Jaynes–Cummings–Hubbard model on the comb at filling 1

Each site of the infinite comb (a backbone of A sites, each with one B site hanging from it) holds any number of photons a, and one two-level atom with lowering operator σ, so that n = a†a + σ†σ counts excitations. An A site (1/2 of all) has 2 backbone bonds and 1 tooth bond, and a B site has 1 tooth bond.
H = −Σ_backbone K_ij − 2 Σ_tooth K_ij + Σ u_i, with K_ij = a_i†a_j + h.c. and u = −40(a†σ + σ†a).
Bound e, the lowest energy per site at mean density ⟨n⟩ = 1.

Bounds and percentage ranges are rounded outwards (lower ends down, upper ends up). Gaps and other percentages come from the printed numbers.

Anderson's bound writes H as a sum of overlapping cluster Hamiltonians h, each at least its lowest level. A chemical potential handles the density: replacing u by v = u + 30n shifts e by 30. Each h conserves N = Σ n, so small N can be diagonalized (levels at or near the minimum are rounded down, to certified floors). For the tail of large N, h is bounded by a sum of one-site floors, since ±K_ij ≤ n_i + n_j, and a tangent to the lower polariton, −40√n, gives u ≥ −30 − (40/3)n.
A backbone bond has h = −K₁₂ + ¼(v₁ + v₂). On |σ, σ⟩, |a, σ⟩, |a, a⟩, |aσ, 0⟩, |a², 0⟩ (symmetrized) it is [15, −10√2, 0, 0, 0; −10√2, 15, −10√2, −1, 0; 0, −10√2, 15, 0, −2; 0, −1, 0, 15, −10√2; 0, 0, −2, −10√2, 15]. For N = 0…3 the lowest levels are 0, −3.0125, −5.24225, −3.2566. For whole n the floor is (19/6)n − 7.5 ≥ 3n − 7.5 on each end, so h ≥ 3N − 15, which is at least −3 from N = 4 on.
A tooth bond, from A to B, has h = −2K₁₂ + ½v₁ + v₂. For N = 0…4 the lowest levels are 0, −10.2145, −15.32959, −9.6213, −2.186. For whole n the floor is (19/3)n − 15 ≥ 6.3n − 15 on A and (44/3)n − 30 ≥ 6.3n − 30 on B, so h ≥ 6.3N − 45, which is at least −13.5 from N = 5 on.
So e ≥ −30 + 1/2 × (−5.24225) + 1/2 × (−15.32959) ≥ −40.2860.

For the star of bonds around an A site, let h be 0.82u + 23.7n at the centre, plus the mean of 0.18u + 7.1n − K over its 2 backbone neighbours, plus u + 30.8n − 2K for its tooth neighbour. For N = 0…7 the lowest levels are 0, −10.1748, −18.5964, −18.698, −18.74859, −16.8407, −14.8204, −12.5918, and none is below −10.2594 from there to N = 22. For whole n the floor is (293/30)n − 24.6 ≥ 1.84n − 24.6 on the centre, 1.85n − 2.7 ≥ 1.84n − 2.7 on each of 2 tips and (232/15)n − 30 ≥ 1.84n − 30 on one tip, so h ≥ 1.84N − 60, which is at least −17.68 from N = 23 on. The stars add up to H with u replaced by u + 30.8n, so e ≥ −30.8 + 1/2 × (−18.74859) ≥ −40.1743.

Trial states bound e from above. The best Gutzwiller product of one-site states that was found has n = 1. On-site energy −40 and hopping 0 give e ≤ −40.0000. Products of clusters of 2 sites, holding all the tooth bonds, give −40.1239. A pair gas starts from n = 1 everywhere, each site in its lowest state, with energy −40. Exciting a bond to the normalized first-order correction to its two sites costs Δ = 400/17, with matrix element τ = 1.2127 and 2.4254 on backbone and tooth bonds. Let ψ be the square root of a distribution that excites disjoint bonds with weight y² each, y = 0.05 and 0.1. As ψ ≥ 0 and no off-diagonal element of H is positive, other hops can be dropped, and a bond that is excited with probability w adds at most w(Δ − 2τ/y). The monomer–dimer recursion gives w ≥ 0.0024328 and 0.0098528. With 1/2 and 1/2 bonds per site that adds at most −0.15343, so e ≤ −40.1534. Matrix-product states of bond dimension 2, 4, 8 and 12 give −40.0797, −40.1563, −40.1564 and −40.1564.

In the table, a cluster's bonds first have equal weights within a class, each with its share of its ends. Then each u, n and bond gets its own weight. The chemical potential is optimized for every entry. Sectors up to the listed N (lower for a row's smaller clusters) are certified one by one, on symmetric states, which hold the lowest level by Perron–Frobenius. An asterisk means that the tail's floor is reached, so a higher N could do better. The stars worked out above go to a higher N than their row, and prove more. Gaps from the reweighted bounds to −40.1564 are relative to T = 0.313, the size of the hopping energy in the matrix-product state.
clusters | sites | N ≤ | states in the largest sector | e ≥ (equal) | e ≥ (reweighted) | gap | seconds
bonds | 2, 2 | 18 | 72 | −40.2856 | −40.2767 | 38% | 0.2
pairs of adjacent bonds of one class + tooth bonds | 3, 2 | 16 | 529 | −40.2489 | −40.2370* | 26% | 0.8
stars | 4 | 21 | 12846 | −40.1920* | −40.1744* | 5.8% | 5
sections 2 sites long | 4 | 10 | 1370 | −40.1883 | −40.1883 | 10% | 0.2

For the stars, leaving the weights of n or of u unoptimized gives −40.1761 or −40.1795. With all weights free, also making equivalent sites agree on every P(n) up to n = 4 gives −40.1632. Thus −40.1632 ≤ e ≤ −40.1564, and the Gutzwiller bound is too high by 49% to 53% of T.

With the hopping scaled by s, using reweighted sections 2 sites long:
s | e ≥ | Gutzwiller e ≤
1/4 | −40.0118 | −40.0000
1/2 | −40.0470 | −40.0000
3/4 | −40.1058 | −40.0000
5/4 | −40.2948 | −40.0000
3/2 | −40.4255 | −40.0000
2 | −40.7605 | −40.0006
As e is concave in s, the true hopping energy at s = 1 is at least (−40.4255 + 40.1564)/0.5 = −0.5382 and at most (−40.1564 + 40.047)/0.5 = −0.2188.